Is there a gap in a chain of 4 species with biased exchange?

Each site of an infinite chain has the states |0⟩, |1⟩, |2⟩, |3⟩, and H = Σhᵢ, where hᵢ acts on 2 consecutive sites as P₁ + P₂ + P₃ + P₄ + P₅ + P₆ + (1/4)P₇, with orthogonal projectors on
P₁: |01⟩ − 4|10⟩
P₂: |02⟩ − 3|20⟩
P₃: |03⟩ − 2|30⟩
P₄: |12⟩ − 2|21⟩
P₅: |13⟩ − 4|31⟩
P₆: |23⟩ − 3|32⟩
P₇: the span of |11⟩, |33⟩
Bound Δ, the infimum of the positive spectrum over all finite defects and domain walls between zero-energy states.

All bounds are rounded outwards (lower ones down, upper ones up). The percentage width comes from the printed bounds.

The moves conserve the counts N(1), N(2) and N(3). Up to period 3, the repeating patterns on which no term acts are 0 and 2.

Upper bounds. H maps a finite defect in such patterns only to other shapes and positions of it, and any positive level among these is at least Δ (z is the Bloch phase per step, tried at ±1). A search of hundreds of defects for low levels gave these examples:
- …000 1 000… only hops, in steps of 1. On it 17H = 17 − 4z − 4z⁻¹. At z = 1 this is 9/17.
- …000 2 000… only hops, in steps of 1. On it 10H = 10 − 3z − 3z⁻¹. At z = 1 this is 2/5.
- …000 3 000… only hops, in steps of 1. On it 5H = 5 − 2z − 2z⁻¹. At z = 1 this is 1/5.
- …000 11 222… reaches more than 1000 shapes. Keeping 3, 10, 40, 200, 1000 of them, always adding the narrowest neighbour (widths up to 3, 4, 5, 7, 8), and minimizing ⟨H²⟩/⟨H⟩, which ignores zero modes, gives Δ ≤ 0.512, 0.324, 0.205, 0.161, 0.1548.

On 3 sites, h₁+h₂ splits the strings on which it acts into connected classes. Those with the lowest nonzero levels are:
011 101 110 (and 2 more with this spectrum): [[21,−16,0], [−16,68,−16], [0,−16,81]]/68, characteristic polynomial 4624x³ − 11560x² + 8125x − 1317, eigenvalues 0.231, 0.902, 1.37
013 031 103 130 301 310: [[10,−20,−20,0,0,0], [−20,97,0,0,−34,0], [−20,0,97,−34,0,0], [0,0,−34,73,0,−20], [0,−34,0,0,73,−20], [0,0,0,−20,−20,160]]/85, characteristic polynomial x(x − 2)(289x² − 578x + 237)², eigenvalues 0, (17 − 2√13)/17 (×2), (17 + 2√13)/17 (×2), 2
023 032 203 230 302 320: [[2,−3,−3,0,0,0], [−3,11,0,0,−4,0], [−3,0,11,−4,0,0], [0,0,−4,9,0,−3], [0,−4,0,0,9,−3], [0,0,0,−3,−3,18]]/10, characteristic polynomial x(x − 2)(100x² − 200x + 83)², eigenvalues 0, (10 − √17)/10 (×2), (10 + √17)/10 (×2), 2
033 303 330 (and 1 more with this spectrum): [[9,−8,0], [−8,20,−8], [0,−8,21]]/20, characteristic polynomial 400x³ − 1000x² + 661x − 93, eigenvalues 0.192, 0.804, 1.50
111 (and 1 more with this spectrum): 1/2
233 323 332: [[7,−6,0], [−6,20,−6], [0,−6,23]]/20, characteristic polynomial 400x³ − 1000x² + 689x − 107, eigenvalues 0.219, 0.863, 1.42

A short certificate, checked exactly, is M = {h₁,h₂} + ΣᵢΣ_P aᵢ(P) g(P) Pᵢ ≥ 0, where h = Σg(P) P:
projector | g | a₁, a₂ | g − Σa
P₁ | 1 | 0.8, 0.1 | 0.1
P₂ | 1 | 0.75, 0.15 | 0.1
P₃ | 1 | 0.6, 0.3 | 0.1
P₄ | 1 | 0.25, 0.65 | 0.1
P₅ | 1 | 0.4, 0.5 | 0.1
P₆ | 1 | 0.5, 0.4 | 0.1
P₇ | 1/4 | 0.07, 0.08 | 0.1
The anticommutators have total weight 1 at distance 1, as in H², and farther terms commute and have products ≥ 0. So the translates of M add up to at most H² − 0.1H, and Δ ≥ 0.1.

Lower bounds. Let εₘ be the least nonzero level of m consecutive terms with open ends. Terms more than 1 apart commute, so their products are ≥ 0, and ‖h‖ ≤ 1. Squaring the block and adding its translates, as Knabe did, then gives Δ ≥ (mεₘ − 1)/(m − 1), which no length below makes positive. Gosset and Mozgunov's weights j(m + 1 − j) on the terms give (35/32)(ε₅ − 1/7) at m = 5. More flexibly, a semidefinite program makes Σᵢⱼhᵢhⱼ/(m − |i − j|) − γΣhᵢ/m + Y⊗1 − 1⊗Y ≥ 0 on the block, where Y acts on the excited states of m − 1 terms, within each class of strings that they connect. Over all translates Y cancels and only distant products are missing, so H² ≥ γH and Δ ≥ γ.
m | largest matrix | εₘ ≥ | in the class of | Gosset–Mozgunov | unknowns in Y | γ | seconds
2 | 6 | 0.1923 | 033 | none | 8 | 0.1468 | 0.07
3 | 24 | 0.1733 | 0033 | none | 116 | 0.1496 | 0.2
4 | 60 | 0.1629 | 01122 | none | 1358 | 0.1500 | 2
5 | 180 | 0.1562 | 011222 | 0.0145 | – | not run | 0.3

What mattered at m = 4. Each version of that inequality is limited by a worst block state (uncertified), whose products at distance 0, 1, … add up to about the best γ, in units of its energy.
version | % of its energy in the leading parts of h | products by distance | γ
Y = 0 | P₇: 59.2, P₃: 20.4, P₄: 20.4 | 0.5558, −0.4855, 0.0002, ≈0 | 0.0704
no products beyond distance 1 | P₇: 77, P₄: 21, P₁: 2, the rest: <1 | 0.422, −0.275 | 0.1476
full | P₇: 77, P₄: 22, P₁: 1, the rest: <1 | 0.424, −0.275, 0.001, 0.0001 | 0.1500

So 0.1500 ≤ Δ ≤ 0.1548, a width of 3.1% of the upper bound.